Ground-state phase diagram of the Ising model on the pyrochlore lattice

The infinite pyrochlore lattice has sites (0,0,0), (1,1,0), (1,0,1), (0,1,1), repeated with periods (2,2,0), (2,0,2) and (0,2,2), with metric R² = x² + y² + z². Each site has a spin σ = ±1, and H = Σ J σᵢσⱼ + Σ Y σᵢσⱼσₖσₗ, counting each pair once, with couplings labelled by symmetry class. Y acts on every image of the tetrahedron (−1,−1,0), (0,0,0), (1,0,1), (0,1,1) (6 per site).

class | R² | example | pairs per site
1 | 2 | (0,0,0) to (1,1,0) | 3
2 | 6 | (0,0,0) to (2,−1,1) | 6

Bound the ground-state energy per site, E₀, for all real J₁, J₂ and Y.

With spatial averages C = ⟨σᵢσⱼ⟩ and U = ⟨σᵢσⱼσₖσₗ⟩, the energy per site is E = 3J₁C₁ + 6J₂C₂ + 6YU. An inequality that holds in every state of a small cluster can be averaged over all the cluster's symmetry images. That makes it a linear constraint on these moments in any configuration, periodic or not. Below, a, b, c, … are the values on a cluster's sites, in order, and brackets give the classes of their pairs.

On the equilateral triangle a (2,2,0), b (1,0,1), c (3,1,2) [all pairs in class 2], ⟨(a+b+c)²⟩ = 3 + 6C₂ ≥ 1, as the sum is odd, so L₁ = 1 + 3C₂ ≥ 0.
On the tetrahedron a (−1,−1,0), b (0,0,0), c (1,0,1), d (0,1,1), add these lines, whose means follow the arrows:
  −(ab + cd) → −2C₁
  abcd → U
Over 2⁴ states the least sum is −1, so L₂ = 1 − 2C₁ + U ≥ 0.
On the tetrahedron a (−1,−1,0), b (0,0,0), c (1,0,1), d (0,1,1) [ab, bc, bd, cd in class 1; ac, ad in 2; abcd in U], ⟨(1−a)(1−b)(1+c)(1+d) + (1+a)(1+b)(1−c)(1−d)⟩ = 2 − 4C₂ + 2U, so L₃ = 1 − 2C₂ + U ≥ 0.
On the sites of L₃, ⟨(1−a)(1+b)(1−c)(1−d) + (1+a)(1−b)(1+c)(1+d)⟩ = 2 − 4C₁ + 4C₂ − 2U, so L₄ = 1 − 2C₁ + 2C₂ − U ≥ 0.
On the sites of L₃, ⟨(1−a)(1+b)(1+c)(1+d) + (1+a)(1−b)(1−c)(1−d)⟩ = 2 + 4C₁ − 4C₂ − 2U, so L₅ = 1 + 2C₁ − 2C₂ − U ≥ 0.
On the sites of L₃, ⟨(1−a)(1−b)(1−c)(1−d) + (1+a)(1+b)(1+c)(1+d)⟩ = 2 + 8C₁ + 4C₂ + 2U, so L₆ = 1 + 4C₁ + 2C₂ + U ≥ 0.
On a (3,0,−1), b (2,1,−1), c (0,0,0), d (1,1,0), e (2,2,0), f (2,−1,1), g (1,0,1), add:
  bd + dg − (ab + fg) → 0, in class 1
  2af + ad + ae + bc + cf + df + eg → 8C₂
  abde + bcdg + bdeg + cdfg → 4U
Over 2⁷ states the least sum is −4, so L₇ = 1 + 2C₂ + U ≥ 0.

These enclose a polytope with 6 vertices. As E is linear, its least value at a vertex bounds E₀ from below.

vertex | k with Lₖ = 0 | C₁ | C₂ | U | E
I | 2, 3, 4, 5 | 1 | 1 | 1 | 3J₁ + 6J₂ + 6Y
II | 2, 3, 6, 7 | 0 | 0 | −1 | −6Y
III | 1, 4, 5, 6 | −1/3 | −1/3 | 1 | 6Y − J₁ − 2J₂
IV | 1, 2, 4, 7 | 1/3 | −1/3 | −1/3 | J₁ − 2J₂ − 2Y
V | 1, 6, 7 | 0 | −1/3 | −1/3 | −2J₂ − 2Y
VI | 3, 5, 6 | −1/3 | 1/3 | −1/3 | 2J₂ − J₁ − 2Y

Periodic structures realize these:
I: σ = +1 everywhere.
II: σ = −1 only where x + y + z ≡ 0 mod 4 (4-site cell).
III: σ = −1 only where x ≡ 0 mod 2 (4-site cell).
IV: σ = −1 only where y ≡ 0, 3 mod 4 (8-site cell).
V: σ = −1 only at (0,0,0), (1,0,1), (0,1,1), (0,3,3), with periods (2,0,2), (2,0,−2), (0,4,0) (8-site cell).
VI: σ = −1 only where 2x + y ≡ 0, 3 mod 4 (8-site cell).

As all 6 are realized, the bound is always exact. A realized vertex is a ground state wherever no adjacent vertex (in brackets) is lower:
I: J₁ + 2J₂ + 4Y ≤ 0 (II), J₁ + 2J₂ ≤ 0 (III), J₁ + 4J₂ + 4Y ≤ 0 (IV), J₁ + J₂ + 2Y ≤ 0 (VI).
II: J₁ + 2J₂ + 4Y ≥ 0 (I), J₁ + 4Y ≥ 2J₂ (IV), 2Y ≥ J₂ (V), 2J₂ + 4Y ≥ J₁ (VI).
III: J₁ + 2J₂ ≥ 0 (I), J₁ ≥ 4Y (IV), J₁ ≥ 8Y (V), J₂ ≥ 2Y (VI).
IV: J₁ + 4J₂ + 4Y ≥ 0 (I), 2J₂ ≥ J₁ + 4Y (II), 4Y ≥ J₁ (III), J₁ ≤ 0 (V).
V: J₂ ≥ 2Y (II), 8Y ≥ J₁ (III), J₁ ≥ 0 (IV).
VI: J₁ + J₂ + 2Y ≥ 0 (I), J₁ ≥ 2J₂ + 4Y (II), 2Y ≥ J₂ (III).

The last table starts from the box in which each moment has its own range, and admits the Lₖ by cluster size. It counts the region's vertices and those that a structure realizes. The searches whose results were kept took 1 s.

inequalities | vertices | realized | relative volume
none | 8 | 1 | 13.0
up to 3 sites | 8 | 1 | 8.64
up to 4 sites | 6 | 5 | 1.01
up to 7 sites | 6 | 6 | 1.00